One electron on the bare nuclei of pyrazine

The 10 nuclei of C₄H₄N₂ are fixed by this idealized Z-matrix, in bohr and degrees:
C1
C2 C1 2.6
N3 C2 2.55 C1 122.5
C4 N3 2.55 C2 115 C1 0
C5 C4 2.6 N3 122.5 C2 0
N6 C5 2.55 C4 122.5 N3 0
H7 C1 2.05 C2 121.5 N3 180
H8 C2 2.05 C1 121.5 N6 180
H9 C4 2.05 N3 116 C2 180
H10 C5 2.05 C4 121.5 N3 180
One nonrelativistic electron in ℝ³ has H = −½Δ − Σ Zᵢ/rᵢ in atomic units. We enclose the deepest levels of this ion, C₄H₄N₂⁴¹⁺.

Bounds are rounded outwards (lower ones down, upper ones up). Percentages come from the printed numbers.

Near a nucleus Z, the other 9 attract by Φ + U₁ + U₂ + …, where the multipole Uₗ has the angular mean square (Mₗrˡ)²/(2l+1), so M₁ is the field. Its 1s level should be near e = −Z²/2 − Φ. Distances are shown rounded, but all sums use them unrounded.
C1, C2, C4 and C5: Φ = 6/2.6 + 7/4.52 + 6/5.03 + 6/4.30 + 7/2.55 + 1/2.05 + 1/4.07 + 1/7.08 + 1/6.14 ≈ 10.230, so e ≈ −28.230. The fields at C1, 1.1 from N6, 0.89 from C2, 0.34 from N3, 0.32 from C5 and 5 more, combine to M₁ = 1.56; M₂ = 0.575 and M₃ = 0.284.
N3 and N6: Φ = 2×6/4.52 + 2×6/2.55 + 7/5.34 + 2×1/6.37 + 2×1/3.91 ≈ 9.500, so e ≈ −34.000. The fields at N3, 0.92 from C2, 0.92 from C4, 0.29 from C1, 0.29 from C5 and 5 more, combine to M₁ = 1.80; M₂ = 0.508 and M₃ = 0.245.

Cutting space into disjoint balls and their exterior, with Neumann conditions, lowers every level. For a nucleus alone in a ball of radius d, the slopes of hydrogen's regular s and p solutions at Zd give floors, in units of Z²: N (d = 0.8) has its first two levels above −0.503×49 and −0.181×49; C (d = 0.9) has its first two levels above −0.504×36 and −0.183×36; H (d = 0.6) has no level under −2.557. In N3's ball the others attract by at most Σ Z/(distance − 0.8) ≈ 2×6/3.72 + 2×6/1.75 + 7/4.54 + 2×1/5.57 + 2×1/3.11, which rounds up to 12.7. The exterior's potential is harmonic, so it is lowest on some ball's surface. For each ball, here are that attraction, the floors under its first two levels, and the floor under the potential on its surface.
ball | others | first | second | surface
C1, C2, C4, C5 | 14.5 | −32.7 | −21.1 | −21.2
N3, N6 | 12.7 | −37.4 | −21.6 | −21.5
H7 (the worst H) | 11.8 | −14.4 | – | −13.5
So at most 6 levels lie under ρ = −21.6, set by N3's second level, and the ground energy is at least −37.4, against −882 for the united atom.

With that count, Temple's lower bound lies about σ²/(−21.6 − e) under the energy of a trial function with variance σ². A plain 1s has σ² ≈ M₁²/Z² + 9M₂²/2Z⁴ + 45M₃²/Z⁶. The factor 1 + Σ Uₗ(1/(lZ²) + r/((l+1)Z)), over l ≤ L, cancels those multipoles and gains about 9M₁²/4Z⁴ + 15M₂²/2Z⁶ + 525M₃²/8Z⁸.
C1, C2, C4 and C5: σ² ≈ 1.56²/36 + 0.575²/288 + 0.284²/1037 ≈ 0.069, and with every remainder bounded it is at most 0.070, costing 0.070/6.63 = 0.011. Polarizing gains 0.0042 + 5.3×10⁻⁵ + 3.2×10⁻⁶, and leaves σ² ≤ 0.0016, 0.00028, 0.00017 for L = 1, 2, 3.
N3 and N6: σ² ≈ 1.80²/49 + 0.508²/534 + 0.245²/2614 ≈ 0.067, and with every remainder bounded it is at most 0.067, costing 0.067/12.4 = 0.0054. Polarizing gains 0.0030 + 1.6×10⁻⁵ + 6.8×10⁻⁷, and leaves σ² ≤ 0.00063, 0.00011, 7.2×10⁻⁵ for L = 1, 2, 3.

Lehmann's method treats the 6 functions together: if (H−λ)(H−ρ) is negative on the span of m of them, m levels lie between λ and ρ. Terms between sites are bounded by Cauchy–Schwarz. This and Ritz's upper bounds take 0.8 s of interval arithmetic. The table has each level's enclosure without polarization, its widths before rounding as L grows, and the best enclosure.
level | near | L=0 | widths at L=1, 2, 3 | best | width/Φ
1 | N3/N6 | [−34.0052, −33.9997] | 5×10⁻⁵, 8×10⁻⁶, 5×10⁻⁶ | [−34.002787, −34.002781] | 6×10⁻⁵%
2 | N3/N6 | [−34.0052, −33.9997] | 5×10⁻⁵, 8×10⁻⁶, 5×10⁻⁶ | [−34.002787, −34.002781] | 6×10⁻⁵%
3 | 4 C | [−28.242, −28.229] | 0.002, 0.001, 0.001 | [−28.236, −28.233] | 0.03%
4 | 4 C | [−28.242, −28.228] | 0.003, 0.003, 0.003 | [−28.236, −28.232] | 0.04%
5 | 4 C | [−28.242, −28.228] | 0.003, 0.003, 0.003 | [−28.236, −28.232] | 0.04%
6 | 4 C | [−28.241, −28.228] | 0.001, 0.001, 0.001 | [−28.235, −28.232] | 0.03%

C4 and C5, 2.6 apart, have an element of H − e of at most 0.002 between their functions, which limits the widths more than σ² does. Levels 5 and 6 aren't resolved, and differ by at most 0.0040. The balls' −37.4 was 10% too low.